A moment hierarchy for spins 5/2 on a 12-site fragment of the body-centred cubic lattice

All 12 sites have spin s = 5/2. H = Σ J Sᵢ·Sⱼ over 20 bonds:
J = 1 on 1–5, 1–7, 2–5, 2–6, 2–7, 2–8, 3–6, 3–8, 4–7, 4–8, 5–9, 5–10, 5–11, 6–9, 6–11, 6–12, 7–10, 7–11, 8–11, 8–12
It has 2.2×10⁹ states and 32 site symmetries. Enclose its ground-state energy E₀.

Bounds, including those in the coupled state's steps, are rounded outwards (lower ones down, upper ones up). Gaps and percentages come from the printed bounds.

Luttinger–Tisza. As a matrix, J + diag(μ) ⪰ 0 for μ = 2 on {1,3,4,9,10,12}, 4 on {2,11} and 5 on {5,6,7,8}. Then H + ½Σ μSᵢ² is a sum of squares, and E₀ ≥ −½Σ μ s(s+1) = −½(6×2×8.75 + 2×4×8.75 + 4×5×8.75) ≥ −175.00. With s² instead, unentangled states have ⟨H⟩ ≥ −125.00.

Or split H into solvable pieces and their symmetry images, and add up the minima. S(A) sums the spins on the sites A:
  S₅·S(1,2,9,10,11) ≥ −(5/2)×(25/2 + 1) = −33.75; likewise S₆·S(2,3,9,11,12), S₇·S(1,2,4,10,11) and S₈·S(2,3,4,11,12)
So E₀ ≥ −4×33.75 = −135. Luttinger–Tisza's optimum would make S₅·S(1,2,9,10,11) ≈ −43.7, below its minimum.

From above, couple spins of sizes a and b to c (a ⊗ b → c), step by step. In a coupled state Sᵢ acts as gᵢS(A) (projection theorem), with g = 1 at first. Joining A to B adds the energy K times the product S(A)·S(B), where K = Σ J gᵢgⱼ over the bonds between them:
  Align S(1,2,9,10,11) to 25/2: g = 1/5.
  Align S(3,12) to 5: g = 1/2.
  Align S(6,8) to 5: g = 1/2.
  S(1,2,9,10,11) with S₅, 25/2 ⊗ 5/2 → 10: product (110 − 168.75 − 8.75)/2 = −33.75, K = 5×1×(1/5) = 1, energy −33.75; g scales by (168.75 − 33.75)/110 = 27/22 and −5/22.
  S(1,2,5,9,10,11) with S₄, 10 ⊗ 5/2 → 25/2: product (168.75 − 110 − 8.75)/2 = 25, K = 0, energy 0; g scales by (110 + 25)/168.75 = 4/5 and 1/5.
  S(1,2,4,5,9,10,11) with S₇, 25/2 ⊗ 5/2 → 10: product (110 − 168.75 − 8.75)/2 = −33.75, K = 4×1×(54/275) + 1×(1/5) = 271/275, energy −7317/220; g scales by (168.75 − 33.75)/110 = 27/22 and −5/22.
  S(1,2,4,5,7,9,10,11) with S(3,12), 10 ⊗ 5 → 15: product (240 − 110 − 30)/2 = 50, K = 0, energy 0; g scales by (110 + 50)/240 = 2/3 and 1/3.
  S(1…5,7,9,10,11,12) with S(6,8), 15 ⊗ 5 → 10: product (110 − 240 − 30)/2 = −80, K = 5×1×(486/3025)×(1/2) + 4×1×(1/6)×(1/2) + 1×(9/55)×(1/2) = 593/726, energy < −65.344.
So E₀ ≤ −33.75 − 7317/220 − 65.344 < −132.35, with S = 10.

Matrix-product states of spin 10 keeping 10, 30, 100 and 300 multiplets (6 s) certify E₀ ≤ −133.75, −133.9378, −133.9420 and −133.9419. From below, minimize ⟨H⟩ over moments that obey ⟨O†O⟩ ≥ 0 for O in a growing span of operators, and two commutator conditions that any ground state meets. Quadratics are Sᵢ·Sⱼ, Sᵢ×Sⱼ and the symmetric traceless tensors SᵢᵃSⱼᵇ (also with i = j). Gaps are relative to the best trial energy, −133.9420:
  the identity and the 12 spins, which is Luttinger–Tisza with the best μ (15 moments, <0.1 s): E₀ ≥ −175.00, gap 31%
  + quadratics on the 20 bonds (108 moments, <0.1 s): E₀ ≥ −135.96, gap 1.5%
  + quadratics on 49 pairs within distance 2 (262 moments, 0.2 s): E₀ ≥ −134.08, gap 0.10%
  + quadratics on all 66 pairs (280 moments, 0.2 s): E₀ ≥ −133.990, gap 0.036%
  + ⟨[H, Sᵢ·Sⱼ×Sₖ]⟩ = 0 (280 moments, 0.2 s): E₀ ≥ −133.986, gap 0.033%
  + ⟨[O†, [H, O]]⟩ ≥ 0 (280 moments, 0.7 s): E₀ ≥ −133.981, gap 0.029%
  + Sᵢ(Sⱼ·Sₖ) and Sᵢ·Sⱼ×Sₖ on connected sites (1359 moments, 3 s): E₀ ≥ −133.9436, gap 0.0012%
So −11.16197 ≤ E₀/12 ≤ −11.16183. Entanglement gains at least −125 + 133.942 = 8.942, and the enclosure's width, 0.0016, is 0.018% of that.

The quadratics gain 41.01 in reaching −133.990. That bound falls to −137.01 (7% of the gain lost) without Sᵢ·Sⱼ, falls to −161.85 (68% of the gain lost) without Sᵢ×Sⱼ and barely changes without the tensors.

Uncertified mean ⟨Sᵢ·Sⱼ⟩ in the last relaxation (trial state in brackets), for 54 of the 66 pairs:
  distance 1: −6.77 (−6.77) on 8 pairs like 1–5, −6.60 (−6.60) on 8 pairs like 2–5, −6.74 (−6.74) on 4 pairs like 4–7
  distance 2: 6.15 (6.15) on 8 pairs like 1–2, 6.13 (6.13) on 8 pairs like 1–4, 6.25 (6.25) on 2 pairs like 1–10, 6.16 (6.16) on 4 pairs like 2–4
  distance 3: −5.91 (−5.91) on 8 pairs like 1–6
  distance 4: 5.98 (5.98) on 4 pairs like 1–3
The pieces' gap of 0.79% arises as the trial state's unrounded correlations give S₅·S(1,2,9,10,11) ≈ −33.49 against −33.75.

With ⟨H⟩ at most the trial energy, quadratics and commutators certify that in any ground state ⟨Sᵢ·Sⱼ⟩, averaged over the 8 pairs like 2–5, is in [−6.62, −6.58], below the unentangled limit −6.25. Likewise 109.7 ≤ S(S+1) ≤ 110.2, so the total spin is 10. As no loop is frustrated, Lieb–Mattis agrees.